One- and two-photon Jaynes–Cummings model: lowest level of a sector

A doublet (σz = ±1, σ₊ = σ₋† = |↑⟩⟨↓|) couples to an untruncated oscillator a. In units of a's quantum,
H = a†a + 1.5σz + 0.3(a²σ₊ + a†²σ₋) + 0.8(aσ₊ + a†σ₋).
Enclose the lowest energy E among the states that H connects to |1,↓⟩ (one quantum).

Bounds are rounded outwards (lower ones down, upper ones up). Gaps, misses and percentage errors come from the printed numbers.

a²σ₊ annihilates |1,↓⟩, and aσ₊ and a†²σ₋ alternately generate |1,↓⟩, |0,↑⟩, |2,↓⟩, |1,↑⟩, |3,↓⟩, …. In this chain d(n) = ⟨n|H|n⟩ and β(n) = ⟨n−1|H|n⟩², counting sites from 0.
|j+1,↓⟩: d(2j) = (j+1) − 1.5 = j − 0.5, β(2j) = 0.09j(j+1).
|j,↑⟩: d(2j+1) = j + 1.5, β(2j+1) = 0.64(j+1).
Thus d = −0.5, 1.5, 0.5, 2.5, 1.5, 3.5, 2.5, 4.5, … and β = 0, 0.64, 0.18, 1.28, 0.54, 1.92, 1.08, 2.56, ….

For any weight q > 0, a link can lower the energy by at most qψ(n)² + (β/q)ψ(n−1)², by a completed square. So H ≥ diag R, with R(n) = d(n) − q(n) − β(n+1)/q(n+1) and q(0) = 0. The weights q(2j) = 0.5(j+1) and q(2j+1) = 0.8(j+1) give, for n ≥ 1,
R(2j) = j − 0.5 − 0.5(j+1) − 0.8 = 0.5j − 1.8,
R(2j+1) = j + 1.5 − 0.8(j+1) − 0.18(j+1) = 0.02j + 0.52.
So R = −1.3, 0.52, −1.3, 0.54, −0.8, … and E ≥ R(0) = −1.3.

Now keep sites 0 to 5 exact. For the tail, q(2j) = 0.4(j+1) and q(2j+1) = 0.64(j+1) give, for n ≥ 1,
R(2j) = j − 0.5 − 0.4(j+1) − 1 = 0.6j − 1.9,
R(2j+1) = j + 1.5 − 0.64(j+1) − 0.225(j+1) = 0.135j + 0.635.
Beyond site 5, R(n) ≥ R(6) = −0.1 ≥ x = −0.806, so there the pivots of H − x, eliminated inwards by p(n) = d(n) − x − β(n+1)/p(n+1), are at least q(n). From q(6) = 1.6, rounding down:
p(5): 4.306 − 1.08/1.6 → 3.631
p(4): 2.306 − 1.92/3.631 → 1.777
p(3): 3.306 − 0.54/1.777 → 3.002
p(2): 1.306 − 1.28/3.002 → 0.879
p(1): 2.306 − 0.18/0.879 → 2.101
p(0): 0.306 − 0.64/2.101 → 0.001
All are positive, so E ≥ −0.806. The state ψ = (50, −19, 9, −3, 1) has Σψ² = 2952 and Σdψ² = −1250 + 541.5 + 40.5 + 22.5 + 1.5 = −644, and the links subtract 2(950√0.64 + 171√0.18 + 27√1.28 + 3√0.54) ≥ 1730.6, so ⟨H⟩ ≤ (−644 − 1730.6)/2952 ≤ −0.804.

The coupling lowers the level by S = d(0) − E ≈ 0.305. Each row is a separate certificate, whose pivots keep more digits than the worked ones.
last site kept | lower (pivots) | upper (chain cut there) | gap/S | time
1 | −1.30 (tail) | −0.78 | 1.7 | 4 ms
2 | −0.850 | −0.796 | 0.18 | 3 ms
4 | −0.80526 | −0.80451 | 0.0025 | 3 ms
5 | −0.804788 | −0.804732 | 1.8e-4 | 4 ms
7 | −0.8047614 | −0.8047602 | 3.9e-6 | 4 ms
9 | −0.804760807 | −0.804760787 | 6.6e-8 | 4 ms
(tail): set by the least R further out.

The bound −1.3 misses by 162% of S, of which 47% is ⟨R⟩ − R(0) and 53% the dropped squares. Uncertified, ⟨a†a⟩ ≈ 0.907 and ⟨σz⟩ ≈ −0.747.

Second-order perturbation theory about site 0 gives −0.5 − 0.64/2 ≈ −0.8200, which is too low by 5.0% of S. Fourth order adds (0.64/2²)(0.64/2 − 0.18/1) ≈ 0.0224, and the sum, −0.7976, is too high by 2.3% of S.

With the couplings scaled by λ, new round weights, and the miss and S taken from each row's upper bound:
λ | bound from the least R | E | its miss/S
0.25 | −0.5500 | [−0.5200, −0.5199] | 151%
0.5 | −0.7000 | [−0.5788, −0.5787] | 154%
1.5 | −2.950 | [−1.187, −1.186] | 257%
2 | −5.50 | [−2.02, −2.01] | 231%